Critical couplings of the well tanh²(r) sech²(r), from Birman–Schwinger traces

In the continuum in three dimensions, H = −∇² − g v(r) (ħ = 1, mass ½), with v(r) = tanh²(r) sech²(r). Bound states with ℓ = 3 appear at couplings g₁ < g₂ < …. Bound the first two from the sums Tₙ = Σⱼ gⱼ⁻ⁿ, then repeat for ℓ = 4 and for ℓ = 5.

Bounds are rounded outwards (lower ones down, upper ones up). Percentages come from the printed numbers.

At zero energy the radial function is r³f, with f″ + 8f′/r = −g v f and f(0) = 1. It decays when the Jost function D(g) = f(∞) vanishes. Expanding f = Σ(−g)ⁿfₙ gives f₀ = 1 and fₙ₊₁(r) = ∫₀^r s v(s) [1 − (s/r)⁷] fₙ(s) ds/7, and these nested integrals were enclosed with piecewise Taylor polynomials in 0.4 s. With D = Σ(−g)ⁿdₙ:

d₁ = ∫ r v dr/7 ≈ 0.05681653
d₂ ≈ 0.001355189, d₃ ≈ 0.00001847558, d₄ ≈ 1.647874×10⁻⁷, d₅ ≈ 1.040402×10⁻⁹, d₆ ≈ 4.901259×10⁻¹²

Decimals are shown rounded, and later steps use unrounded values. D is the determinant Π(1 − g/gⱼ) of a positive kernel, so T₁ = d₁, T₂ = d₁T₁ − 2d₂, and so on by Newton's identities:

T₂ ≈ 0.0032281184 − 0.0027103778 ≈ 0.0005177406
T₃ ≈ 0.0000294162253 − 0.0000769971329 + 0.0000554267425 ≈ 7.845835×10⁻⁶
T₄ ≈ 4.457731×10⁻⁷ − 7.016363×10⁻⁷ + 1.0497184×10⁻⁶ − 6.591497×10⁻⁷ ≈ 1.347055×10⁻⁷
T₅ ≈ 2.425832×10⁻⁹, T₆ ≈ 4.461965×10⁻¹¹

Positivity means Tₙ^(−1/n) < g₁ < Tₙ₋₁/Tₙ. By Bonferroni's inequalities, the first zero of D cut off at order n is a lower bound for odd n and an upper one for even n. A validated node count gives 53.281 < g₁ < 53.282, and brackets give each printed bound's relative error, from the middle of that interval.

n | Tₙ^(−1/n) | Tₙ₋₁/Tₙ | zero at order n
1 | 17.6 (67%) | none | 17.6 (67%)
2 | 43.9 (18%) | 109.8 (106%) | none
3 | 50.3 (5.6%) | 66.0 (24%) | 30.6 (43%)
4 | 52.1 (2.2%) | 58.3 (9.4%) | none
5 | 52.84 (0.83%) | 55.6 (4.4%) | 43.5 (18%)
6 | 53.09 (0.36%) | 54.4 (2.1%) | none

Four traces also define a 2×2 Ritz problem, (T₁ − gT₂)(T₃ − gT₄) = (T₂ − gT₃)², or g² − 438.7564g + 21711.58 = 0. Its roots G₁ ≈ 56.85062 and G₂ ≈ 381.91 give g₁ ≤ 56.9, 1.4 times closer than T₃/T₄, and g₂ ≤ 382. Taking G₂⁻⁴ ≈ 4.70×10⁻¹¹ out of T₄ raises that trace's bound from 52.1979 to g₁ ≥ 52.2025, which removes 0.42% of its error. Taking G₁⁻³ ≈ 5.4424×10⁻⁶ out of T₃ gives g₂ ≥ 74, which is 28% below the node count's g₂ ≈ 102.37.

For ℓ = 4, the kernel is [1 − (s/r)⁹]/9:
d₁ = ∫ r v dr/9 ≈ 0.04419064
d₂ ≈ 0.0008527225, d₃ ≈ 9.697828×10⁻⁶, d₄ ≈ 7.391943×10⁻⁸
T₂ ≈ 0.0019528123 − 0.0017054450 ≈ 0.0002473673
T₃ ≈ 0.0000109313204 − 0.0000376823497 + 0.0000290934848 ≈ 2.342456×10⁻⁶
T₄ ≈ 1.03514601×10⁻⁷ − 2.10935701×10⁻⁷ + 4.28553202×10⁻⁷ − 2.95677737×10⁻⁷ ≈ 2.545437×10⁻⁸
Then g² − 673.7622g + 52285.35 = 0, so 79.1 ≤ g₁ ≤ 89.5 and, from T₃, 101 ≤ g₂ ≤ 585.

For ℓ = 5, the kernel is [1 − (s/r)¹¹]/11:
d₁ = ∫ r v dr/11 ≈ 0.03615598
d₂ ≈ 0.0005853265, d₃ ≈ 5.701906×10⁻⁶, d₄ ≈ 3.787403×10⁻⁸
T₂ ≈ 0.00130725454 − 0.00117065296 ≈ 0.0001366016
T₃ ≈ 4.9389634×10⁻⁶ − 0.0000211630496 + 0.0000171057187 ≈ 8.816325×10⁻⁷
T₄ ≈ 3.1876284×10⁻⁸ − 7.9956524×10⁻⁸ + 2.06157980×10⁻⁷ − 1.51496131×10⁻⁷ ≈ 6.581609×10⁻⁹
Then g² − 965.0998g + 108523.9 = 0, so 111.0 ≤ g₁ ≤ 130 and, from T₄, 134 ≤ g₂ ≤ 836.

In these two cases node counts give g₁ ≈ 81.881 and 116.46, and g₂ ≈ 140.09 and 183.81, so g₂/g₁ goes from 1.92 to 1.71 and 1.58. Bargmann's 1/T₁ now falls short of g₁ by 72% and 76%, and T₂^(−1/2) by 22% and 27%. These intervals don't order the second ℓ = 3 level and the first ℓ = 5 level, which the node count puts at g ≈ 102.37 and 116.46.